11 + 7 unequal charges on the sphere S² with the Coulomb repulsion 1/r

18 classical particles lie on the unit sphere in ℝ³: 11 of kind A with charge q = 1 and 7 of kind B with charge q = 10. A pair at chord distance r has the energy qq′ times 1/r. Enclose the lowest total energy E₀.

Bounds are rounded outwards (lower ones down, upper ones up). Unless stated otherwise, gaps come from the printed bounds.

With t = x·y = 1 − r²/2, two unit charges have f(t) = 1/(2 − 2t)^(1/2). The zonal polynomials of S² are P₁ = t, P₂ = (3t² − 1)/2, P₃ = (5t³ − 3t)/2, P₄ = (35t⁴ − 30t² + 3)/8, … By the addition theorem, Σ_ij z_i z_j P_k(t_ij) ≥ 0 for any weights z.

First take z = q. Then any h = Σ c_k P_k ≤ f with c₁, c₂, … ≥ 0 gives E₀ ≥ [6561c₀ − 711h(1)]/2, as Σq = 81 and Σq² = 711. That is the Delsarte–Yudin problem for M = 729/79 ≈ 9.228 equal particles. If their low multipoles vanished, a particle's partners would have Σ t^j = M⟨t^j⟩ − 1, with the uniform average ⟨t^j⟩, that is −1, 2.0759, −1, 0.8456, −1, … The best h of degree m touches f at the nodes t of their Gauss or Radau rule, with weights w, and proves 355.5 Σ w f. The table uses the unrounded t and w.
m | t (w) | f(t) | lower bound
1 | −0.122 (8.23) | 0.6677 | 1953
2 | −1 (1.94), 0.149 (6.29) | 0.5000, 0.7665 | 2058.4
3 | −0.684 (3.53), 0.301 (4.7) | 0.5450, 0.8458 | 2096.2
4 | −1 (0.19), −0.651 (3.42), 0.307 (4.61) | 0.5000, 0.5503, 0.8496 | 2097.2

A single h touches f at the same t for all pairs, whatever their charges. Instead give pairs of the kinds a and b their own h_ab = c_ab + Σ G_k[a, b] P_k ≤ f. If the matrices G_k are positive semidefinite, each multipole term T_k = ½ Σ_ij q_i q_j G_k[a_i, a_j] P_k(t_ij) is nonnegative, and E is a constant plus Σ_pairs qq′(f − h_ab) + Σ T_k. A certificate of degree 4, checked in interval arithmetic, is
h_AA = 0.83229 + 0.6758 P₁ + 0.5049 P₂ + 0.4039 P₃ + 0.2425 P₄
h_AB = 0.84144 + 0.5556 P₁ + 0.3217 P₂ + 0.1522 P₃ + 0.0446 P₄
h_BB = 0.80509 + 0.4568 P₁ + 0.205 P₂ + 0.0629 P₃ + 0.0083 P₄
The G_k pass an exact positivity test, with determinants 1.4×10⁻⁵, 1.4×10⁻⁵, 0.0022, 2.4×10⁻⁵. The constant is qq′c_ab for each pair, less ½q² Σ_k G_k[a, a] for each particle:
E₀ ≥ 55 × 0.83229 + 770 × 0.84144 + 2100 × 0.80509 − 5.5 × 1.8271 − 350 × 0.733 = 2117.7747.

Semidefinite programs give the best certificates. The middle columns are the dual optimum's nearest shell with at least 0.05 partners, as t (partners), and are uncertified.
degree | A around A | A around B | B around B | lower bound | seconds
1 | 0.083 (10) | −0.031 (11) | −0.16 (6) | 1955 | 0.07
2 | 0.443 (9.12) | 0.283 (7.97) | 0.083 (4.7) | 2064.3 | 0.1
4 | 0.799 (4.91) | 0.531 (4.88) | 0.195 (3.8) | 2117.87 | 0.2
5 | 0.842 (3.75) | 0.549 (4.84) | 0.184 (3.86) | 2120.54 | 0.2
7 | 0.872 (1.23) | 0.602 (4.9) | 0.183 (3.53) | 2124.47 | 0.3
12 | 0.872 (0.79) | 0.622 (4.69) | 0.196 (3.11) | 2125.76 | 0.7
20 | 0.872 (0.79) | 0.622 (4.69) | 0.196 (3.11) | 2125.76 | 1.3

The best of 800 numerical descents (point group Cs) has its nearest pairs in these ranges (up to four in a row).
pairs | t (partners) | energy of all such pairs
A around A | 0.9 to 0.88 (1.27), 0.82 (0.18), 0.62 (0.36), 0.48 (0.36) | 48.150
A around B | 0.64 to 0.59 (4.29), 0.39 (0.14), 0.22 to 0.16 (1.43), −0.22 (0.57) | 629.220
B around B | 0.27 to 0.22 (2.86), −0.21 to −0.25 (1.43), −0.67 to −0.69 (0.86), −0.86 (0.57) | 1449.441
So 2125.76 ≤ E₀ ≤ 2126.82. Relative to the correlation energy (the 798.2 saved over random positions), the gap is 3.7% with a single h of degree 4, and with matrices 22% at degree 1, 7.8% at 2, 1.1% at 4, 0.79% at 5, 0.29% at 7, 0.13% at 12 and 0.13% at 20.

From unrounded values, the last gap comes from f − h on AB pairs (16%), f − h on BB pairs (14%), T₂ (13%), T₇ (12%) and other terms, each no larger (45% in all). In the degree-20 certificate, the top eigenvectors of G₁, G₂, …, times the charges, weight a B 7.66, 5.64, 3.57, 1.58, 0.03, −1.16, −1.55, −1.44 times as much as an A, against the charge ratio 10.